Chiral XY chain with a biquadratic coupling in the potential 0.3(1 − cos x) + 0.1(1 − cos 3x)

An infinite classical chain has planar spins at angles xᵢ, and H = Σ [W(xᵢ₊₁ − xᵢ) + V(xᵢ)], with W(d) = 1 − cos(d − a) + 0.5(1 − cos 2d) and V(x) = 0.3(1 − cos x) + 0.1(1 − cos 3x). Bound the least energy per site, E₀, over all configurations and mean twists, for a = 40°, 55°, 85°, 110°, 150° and 165°.

Bounds are rounded outwards (lower ones down, upper ones up). Gaps come from the printed bounds.

Give the link from x to y the energy W(y − x) + (V(x) + V(y))/2 + u(y) − u(x). For any bounded u the last two terms telescope, so the cheapest link bounds E₀ from below. The symmetry (x, y) → (−y, −x) allows an odd u, so take u = Σ bₘ sin mx, with m = 1 to n. A linear program chooses the bₘ, and interval arithmetic on a refined grid, with a bound on the curvature between its points, proves each minimum. By periodicity only |y − x − a| ≤ π matters.

For a = 40°, the trial state, from a search of periodic ones, has every x = 0°. It gives E₀ ≤ 0.23396, while states with mean steps of 51.4° and 60° lie 202% and 246% higher (such comparisons use unrounded energies, and omit rivals with periods over 7 sites, which can lie closer or slightly lower). With u = 0 a cheapest link runs from about −6° to 6°, and changes sin x by 0.21, which a chain cannot do on average. Percentages are relative to the upper bound.

n | bₘ | lower bound | gap
0 | – | 0.1668 | 29%
1 | 0.65 | 0.23394 | 0.0085%

For a = 55°, the trial state has every x = 0°. It gives E₀ ≤ 0.42643, while states with mean steps of 51.4° and 60° lie 77% and 95% higher. With u = 0 a cheapest link runs from about −8° to 8°, and changes sin x by 0.28.

n | bₘ | lower bound | gap
0 | – | 0.310 | 27%
1 | 0.68 | 0.42306 | 0.79%
2 | 0.70, 0.05 | 0.42635 | 0.019%

For a = 85°, the trial state has every x = 0°. It gives E₀ ≤ 0.91285, while states with mean steps of 51.4° and 60° lie 3.0% and 4.0% higher. With u = 0 a cheapest link runs from about −12° to 12°, and changes sin x by 0.42.

n | bₘ | lower bound | gap
0 | – | 0.706 | 23%
1 | 0.23 | 0.788 | 14%
2 | 0.253, 0.175 | 0.8800 | 3.6%
3 | 0.266, 0.142, 0.051 | 0.8941 | 2.1%
5 | not listed | 0.91128 | 0.17%

For a = 110°, the trial state has 30 relaxed values of x (not listed) and repeats 4680° further on, a mean step of 156°. It gives E₀ ≤ 0.86364, while states with mean steps of 154.3° and 144° lie 0.070% and 4.3% higher. With u = 0 a cheapest link runs from about −130° to 21°, and changes sin x by 1.1. A step is skipped if the linear program's unrounded optimum gains under 0.1% on the step before.

n | bₘ | lower bound | gap
0 | – | 0.7707 | 11%
1 | 0.034 | 0.8067 | 6.6%
2 | – | gains under 0.1% | –
3 | 0.031, −0.016, 0.035 | 0.85634 | 0.85%
5 | not listed | 0.85953 | 0.48%
8 | not listed | 0.86313 | 0.059%

For a = 150°, the trial state has 36 relaxed values of x (not listed) and repeats 6120° further on, a mean step of 170°. It gives E₀ ≤ 0.48625, while states with mean steps of 180° and 154.3° lie 7.9% and 20% higher. With u = 0 a cheapest link runs from about −137° to 28°, and changes sin x by 1.2.

n | bₘ | lower bound | gap
0 | – | 0.4415 | 9.2%
1 | 0.016 | 0.4588 | 5.6%
2 | – | gains under 0.1% | –
3 | 0.0135, −0.0186, 0.0129 | 0.48196 | 0.88%
5 | not listed | 0.48395 | 0.47%
8 | not listed | 0.48583 | 0.086%

For a = 165°, the trial state has 37 relaxed values of x (not listed) and repeats 6480° further on, a mean step of 175.1°. It gives E₀ ≤ 0.41870, while states with mean steps of 180° and 154.3° lie 1.5% and 43% higher. With u = 0 a cheapest link runs from about −140° to 31°, and changes sin x by 1.2.

n | bₘ | lower bound | gap
0 | – | 0.3938 | 5.9%
1 | 0.009 | 0.4036 | 3.6%
2 | – | gains under 0.1% | –
3 | 0.0072, −0.0267, 0.0057 | 0.41459 | 0.98%
5 | not listed | 0.41667 | 0.48%
8 | not listed | 0.41815 | 0.13%

The lower bounds took 6 s.